Model of an ion on its first red and second blue sidebands: bounds on ⟨σz⟩

A doublet (σz = ±1, σ₊ = σ₋† = |↑⟩⟨↓|) couples to an untruncated oscillator a. In units of a's quantum,
H = a†a + 0.5σz + 0.4(aσ₊ + a†σ₋) + 0.4(a†²σ₊ + a²σ₋).
Enclose ⟨σz⟩ in the lowest of the states that H connects to |0,↓⟩ (no quanta).

Bounds are rounded outwards (lower ones down, upper ones up), and pivots are rounded down. Widths come from the printed numbers.

aσ₊ annihilates |0,↓⟩, and a†²σ₊ and a†σ₋ alternately generate |0,↓⟩, |2,↑⟩, |3,↓⟩, |5,↑⟩, |6,↓⟩, …. In this chain d(n) = ⟨n|H|n⟩ and β(n) = ⟨n−1|H|n⟩², counting sites from 0.
|3j,↓⟩: d(2j) = 3j − 0.5, β(2j) = 0.16(3j).
|3j+2,↑⟩: d(2j+1) = (3j+2) + 0.5 = 3j + 2.5, β(2j+1) = 0.16(3j+2)(3j+1).
Thus d = −0.5, 2.5, 2.5, 5.5, 5.5, 8.5, 8.5, 11.5, … and β = 0, 0.32, 0.48, 3.2, 0.96, 8.96, 1.44, 17.6, ….

The lowest state is a trial state for H + εσz, whose lowest level therefore obeys E(ε) ≤ E(0) + ε⟨σz⟩. So E(0) is needed from above, and E(±ε) from below. The state ψ = (200, −39, 10, −3) has Σψ² = 41630 and Σdψ² = −20000 + 3802.5 + 250 + 49.5 = −15898, and the links subtract 2(7800√0.32 + 390√0.48 + 30√3.2) ≥ 9472.4, so ⟨H⟩ ≤ (−15898 − 9472.4)/41630 ≤ −0.6094. Its own value of σz, (−40000 + 1521 − 100 + 9)/41630 ≈ −0.926, is no bound.

For ε = 0.05, d(2j) = 3j − 0.55 and d(2j+1) = 3j + 2.55. For any weight q > 0, a link can lower the energy by at most qψ(n)² + (β/q)ψ(n−1)², by a completed square. So H ≥ diag R, with R(n) = d(n) − q(n) − β(n+1)/q(n+1) and q(0) = 0. The weights q(2j) = 0.64(3j) and q(2j+1) = 0.64(3j+2) give
R(2j) = 3j − 0.55 − 0.64(3j) − 0.25(3j+1) = 0.33j − 0.8,
R(2j+1) = 3j + 2.55 − 0.64(3j+2) − 0.25 = 1.08j + 1.02.
Beyond site 3, R(n) ≥ R(4) = −0.14 ≥ x = −0.6561, so there the pivots of H − x, eliminated inwards by p(n) = d(n) − x − β(n+1)/p(n+1), are at least q(n). From q(4) = 3.84, rounding down:
p(3): 6.2061 − 0.96/3.84 → 5.9561
p(2): 3.1061 − 3.2/5.9561 → 2.5688
p(1): 3.2061 − 0.48/2.5688 → 3.0192
p(0): 0.1061 − 0.32/3.0192 → 0.0001
All are positive, so E(0.05) ≥ −0.6561.

For ε = −0.05, d(2j) = 3j − 0.45 and d(2j+1) = 3j + 2.45. The same q gives R(2j) = 0.33j − 0.7 and R(2j+1) = 1.08j + 0.92. Beyond site 3, R(n) ≥ R(4) = −0.04 ≥ x = −0.5634, and from q(4) = 3.84:
p(3): 6.0134 − 0.96/3.84 → 5.7634
p(2): 3.1134 − 3.2/5.7634 → 2.5581
p(1): 3.0134 − 0.48/2.5581 → 2.8257
p(0): 0.1134 − 0.32/2.8257 → 0.0001
So E(−0.05) ≥ −0.5634.

Hence ⟨σz⟩ ≥ (−0.6561 + 0.6094)/0.05 = −0.934 and ⟨σz⟩ ≤ (−0.6094 + 0.5634)/0.05 = −0.92. With more digits in the energies:
last site kept | ε | lower | upper | width/range of σz
1 | ±0.1 | −1.02 | −0.83 | 0.095
1 | ±0.01 | −1.80 | −0.05 | 0.88
1 | ±0.001 | −9.7 | 7.8 | 8.8
3 | ±0.1 | −0.933 | −0.921 | 0.0060
3 | ±0.01 | −0.934 | −0.921 | 0.0065
3 | ±0.001 | −0.99 | −0.86 | 0.065
7 | ±0.1 | −0.9319 | −0.9225 | 0.0047
7 | ±0.01 | −0.92797 | −0.92704 | 4.7e-4
7 | ±0.001 | −0.927555 | −0.927460 | 4.8e-5

The curvature −E″(0) ≈ 0.093 adds about 0.093|ε| to the width at small ε, while errors in the energies are divided by |ε|. From the row with last site 7 and ε = ±0.001, −0.927555 ≤ ⟨σz⟩ ≤ −0.927460.